Bounds without integrals for a linear rotor in an axial field

(a) A linear rotor has H = L² + V with V = cos θ, in units of its rotational constant. E₀ is its lowest energy with L_z = 2. Enclose E₀ between the extremes of local energies.
(b) As in (a), with V = 10 cos θ.
(c) As in (a), with V = 16 cos θ.

Bounds are rounded outwards (lower ones down, upper ones up). Gaps and percentages come from the rounded numbers as printed.

(a) Writing ψ = f(θ) sin²θ e^(2iϕ) turns H into −∇² + V on f, where ∇²f = f″ + 5f′ cot θ, with weight sin⁵θ, and V gains the constant 6. With c = cos θ ∈ [−1, 1] and the constant 6 included, V = c + 6.

The positive function φ = exp(−∫W dθ) has the local energy U = Hφ/φ = V + div W − W², where div W = W′ + 5W cot θ. Barta's inequality gives E₀ ≥ inf U. If φ has finite energy, its energy is an average of U, so E₀ ≤ sup U too.

With W = a sin θ, U = a²c² + (6a + 1)c + 6 − a², and inf U is largest near a = −0.166. For W = −(1/6) sin θ,
  div W = −c and W² = 1/36 − c²/36
  U = c²/36 + 215/36
  U − 215/36 = c²/36 ≥ 0
so E₀ ≥ 215/36 > 5.97222.

The same form can make sup U small instead. For W = −(1/6) sin θ,
  div W = −c and W² = 1/36 − c²/36
  U = c²/36 + 215/36
  6 − U = 1/36 − c²/36 = (1/36)(1 − c²) ≥ 0
so E₀ ≤ 6. Here φ is smooth and bounded.

With W = (bc + a) sin θ, U = b²c⁴ + 2abc³ + (a² − b² + 7b)c² + (−2ab + 6a + 1)c − a² − b + 6, and inf U is largest near a = −0.166 and b = −0.00381. For W = (−c/300 − 1/6) sin θ,
  div W = −7c²/300 − c + 1/300 and W² = −c⁴/90000 − c³/900 − 833c²/30000 + c/900 + 1/36
  U = c⁴/90000 + c³/900 + 133c²/30000 − c/900 + 2689/450
  U − 239/40 = (1/1800)(c − 1)² + c²(c + 1)(c/90000 + 11/10000) + c²/360 ≥ 0
so E₀ ≥ 239/40 = 5.975.

The same form can make sup U small instead. For W = (−c/200 − 1/6) sin θ,
  div W = −7c²/200 − c + 1/200 and W² = −c⁴/40000 − c³/600 − 9991c²/360000 + c/600 + 1/36
  U = c⁴/40000 + c³/600 − 2609c²/360000 − c/600 + 10759/1800
  2391/400 − U = (1/400)(c + 1/3)² + c²(1 − c)(c/40000 + 203/120000) + 11c²/3600 ≥ 0
so E₀ ≤ 2391/400 = 5.9775. Here φ is smooth and bounded.

So 5.97500 ≤ E₀ ≤ 5.97750, a gap of 0.036% of the height above the bottom of the well (6.98). Numerically (uncertified) E₀ ≈ 5.976231. On the same scale the lower bounds 5.97222 and 5.97500 miss it by 0.057% and 0.018%, and the upper bounds 6.00000 and 5.97750 by 0.34% and 0.018%.

(b) With c = cos θ ∈ [−1, 1] and the constant 6 included, V = 10c + 6.

With W = (bc + a) sin θ, U = b²c⁴ + 2abc³ + (a² − b² + 7b)c² + (−2ab + 6a + 10)c − a² − b + 6, and inf U is largest near a = −1.51 and b = −0.201. For W = (−3c/16 − 3/2) sin θ,
  div W = −21c²/16 − 9c + 3/16 and W² = −9c⁴/256 − 9c³/16 − 567c²/256 + 9c/16 + 9/4
  U = 9c⁴/256 + 9c³/16 + 231c²/256 + 7c/16 + 63/16
  U − 58/15 = (c + 1/3)²[(c + 1)(9c/256 + 129/256) + 37/2048] + (35/2048)(c + 13/15)² ≥ 0
so E₀ ≥ 58/15 > 3.866.

The same form can make sup U small instead. For W = (−3c/8 − 13/8) sin θ,
  div W = −21c²/8 − 39c/4 + 3/8 and W² = −9c⁴/64 − 39c³/32 − 5c²/2 + 39c/32 + 169/64
  U = 9c⁴/64 + 39c³/32 − c²/8 − 31c/32 + 239/64
  81/20 − U = (c + 1/2)²[(1 − c)(9c/64 + 39/32) + 5/256] + 31/5120 ≥ 0
so E₀ ≤ 81/20 = 4.05. Here φ is smooth and bounded.

So 3.866 ≤ E₀ ≤ 4.050, a gap of 1.3% of the height above the bottom of the well (13.9). Numerically (uncertified) E₀ ≈ 3.9115. On the same scale the lower bound misses it by 0.33%, and the upper by 1.0%.

(c) With c = cos θ ∈ [−1, 1] and the constant 6 included, V = 16c + 6.

With W = (bc + a) sin θ, U = b²c⁴ + 2abc³ + (a² − b² + 7b)c² + (−2ab + 6a + 16)c − a² − b + 6, and inf U is largest near a = −2.22 and b = −0.343. For W = (−8c/25 − 11/5) sin θ,
  div W = −56c²/25 − 66c/5 + 8/25 and W² = −64c⁴/625 − 176c³/125 − 2961c²/625 + 176c/125 + 121/25
  U = 64c⁴/625 + 176c³/125 + 1561c²/625 + 174c/125 + 37/25
  U − 49/40 = (c + 5/12)²[(c + 1)(64c/625 + 2288/1875) + 59/375] + (97c/6750 + 19/1200) ≥ 0
so E₀ ≥ 49/40 > 1.22.

The same form can make sup U small instead. For W = (−7c/8 − 21/8) sin θ,
  div W = −49c²/8 − 63c/4 + 7/8 and W² = −49c⁴/64 − 147c³/32 − 49c²/8 + 147c/32 + 441/64
  U = 49c⁴/64 + 147c³/32 − 139c/32 − 1/64
  17/10 − U = −49c⁴/64 − 147c³/32 + 139c/32 + 549/320 = (c + 3/5)²[(1 − c)(49c/64 + 1421/320) + 13/300] + (121/600)(c + 39/55)² ≥ 0
so E₀ ≤ 17/10 = 1.7. Here φ is smooth and bounded.

So 1.22 ≤ E₀ ≤ 1.70, a gap of 2.8% of the height above the bottom of the well (17.3). Numerically (uncertified) E₀ ≈ 1.300. On the same scale the lower bound misses it by 0.46%, and the upper by 2.3%.